Bounds on the magnetization curve of the spin-1/2 Heisenberg antiferromagnet on a modulated simple cubic lattice, J = (1, 1/2, 3/4)

Spins 1/2 sit on an infinite simple cubic lattice with a periodic pattern of couplings. Its 3D cell has four sites (A1 to A4), and A1(1,0,0) is A1 shifted by (1,0,0) cells. Each cell's twelve bonds form three symmetry classes:
class 1, J₁ = 1: A1–A2, A1–A4, A2–A3, A3–A4 (making squares)
class 2, J₂ = 1/2: A1–A1(1,0,0), A2–A2(1,0,0), A3–A3(1,0,0), A4–A4(1,0,0) (making chains)
class 3, J₃ = 3/4: A1–A2(0,0,1), A1–A4(0,1,0), A2–A3(0,1,0), A3–A4(0,0,−1) (making squares)
H = Σ J Sᵢ·Sⱼ − h Σ Sᶻᵢ counts each bond once, with ħ = 1. Bound the ground-state energy per site e at every h ≥ 0, and the field h* at which all spins become polarized.

Decimal bounds and ranges are rounded outwards (lower ends down, upper ends up). Gaps and the trial energy's size come from the rounded bounds.

Let c₁, c₂, c₃ be the mean of ⟨S·S⟩ over each class, and m that of ⟨Sᶻ⟩. Then e = c₁ + (1/2)c₂ + (3/4)c₃ − hm. A piece with total spin T has Tᶻ ≤ T, so any rising line under its levels, plotted against T, is an operator inequality in Tᶻ. Averaged over the piece's symmetry copies, it holds for these means in any state. S₁, S₂, … are a piece's spins as listed, and a sum of spins shares its letter with its quantum number.

The bond A1–A2 has levels −3/4, 1/4 at T = 0, 1, so c₁ ≥ max[−3/4, 2m − 3/4].
The bond A1–A1(1,0,0) likewise gives c₂ ≥ max[−3/4, 2m − 3/4].
The bond A1–A2(0,0,1) likewise gives c₃ ≥ max[−3/4, 2m − 3/4].
(a) On the six-arm star {A1, A2, A4, A1(1,0,0), A1(−1,0,0), A2(0,0,1), A4(0,1,0)}, K = S₂+…+S₇ and T = S₁+K give S₁·K = (1/2)T(T+1) − (1/2)K(K+1) − 3/8. Its lowest level for each T is −1, −3/2, −2, 3/2 at T = 1/2, 3/2, 5/2, 7/2, and Tᶻ averages to 7m. So
  2c₁ + 2c₂ + 2c₃ ≥ max[−2, (49/2)m − 43/4].
(b) On the square {A1, A3(0,1,0), A2, A4(0,1,0)} (opposite corners first), K = S₁+S₂, L = S₃+S₄ and T = K+L give K·L = (1/2)T(T+1) − (1/2)L(L+1) − (1/2)K(K+1). Its lowest level for each T is −2, −1, 1 at T = 0, 1, 2, and Tᶻ averages to 4m. So
  2c₁ + 2c₃ ≥ max[−2, 4m − 2, 8m − 3].
(c) The square {A1, A3, A2, A4} (opposite corners first) has the levels of (b), and Tᶻ averages to 4m. So
  4c₁ ≥ max[−2, 4m − 2, 8m − 3].

Minimizing e under these, with c₁ ≤ 1/4, c₂ ≤ 1/4, c₃ ≤ 1/4 and |m| ≤ 1/2, gives a broken line:
h | optimal c₁, c₂, c₃ | optimal m | e ≥
0 to 3/4 | −1/2, 0, −1/2 | 0 | −7/8
3/4 to 11/4 | −5/16, −3/8, −5/16 | 3/16 | −47/64 − (3/16)h
11/4 to 9/2 | −1/4, −1/4, −1/4 | 1/4 | −9/16 − (1/4)h
above 9/2 | 1/4, 1/4, 1/4 | 1/2 | 9/16 − (1/2)h
As e is concave in h, and its slope is at least −1/2, only the corners need proof, each by a positive combination of the inequalities:
  h = 0: e = (1/2)(c₁ + c₂ + c₃) + (1/4)(c₁ + c₃) + (1/4)c₁ ≥ −1/2 − 1/4 − 1/8 = −7/8
  h = 3/4: e = (1/2)(c₁ + c₂ + c₃) + (1/4)(c₁ + c₃ − 2m) + (1/4)(c₁ − m) ≥ −1/2 − 1/4 − 1/8 = −7/8
  h = 11/4: e = (1/2)(c₂ − 2m) + (3/4)(c₁ + c₃ − 2m) + (1/4)(c₁ − m) ≥ −3/8 − 3/4 − 1/8 = −5/4
  h = 9/2: e = (c₁ − 2m) + (1/2)(c₂ − 2m) + (3/4)(c₃ − 2m) ≥ −3/4 − 3/8 − 9/16 = −27/16

Trial states give upper bounds. In the cone state the spins have azimuth 0° at A1, 180° at A2, 0° at A3, 180° at A4, advancing by 180°, 0° and 0° per cell along the axes, and one polar angle θ. So e ≤ −(9/16) sin²θ + (9/16) cos²θ − (1/2)h cos θ, which is least at cos θ = (2/9)h, up to 1.
State 1 has all spins up: c₁ = 1/4, c₂ = 1/4, c₃ = 1/4 and m = 1/2, so e ≤ 9/16 − (1/2)h.

The pieces are added one at a time below. Gaps are relative to 0.562, the size of the trial energy at h = 0. The last column is what the inequalities allow once e is at most the trial energy, before that is rounded.
h | e ≥ from bonds | with (a) | with (b) | with (c) | e ≤ | gap | m over its saturated value
0 | −1.688 | −1.000 | −0.938 | −0.875 | −0.562 (cone) | 56% | ≤ 0.50
1 | −1.688 | −1.032 | −0.938 | −0.922 | −0.618 (cone) | 54% | ≤ 0.62
2 | −1.688 | −1.167 | −1.125 | −1.110 | −0.784 (cone) | 58% | ≤ 0.73
3 | −1.688 | −1.375 | −1.313 | −1.313 | −1.062 (cone) | 45% | 0.16 to 0.84
4 | −1.688 | −1.584 | −1.563 | −1.563 | −1.451 (cone) | 20% | 0.35 to 0.95

Above h = 9/2 the lower bound equals the polarized state's energy, so h* ≤ 9/2 = 4.5. The cone is lower than that state up to h = 9/2. So h* = 9/2 exactly.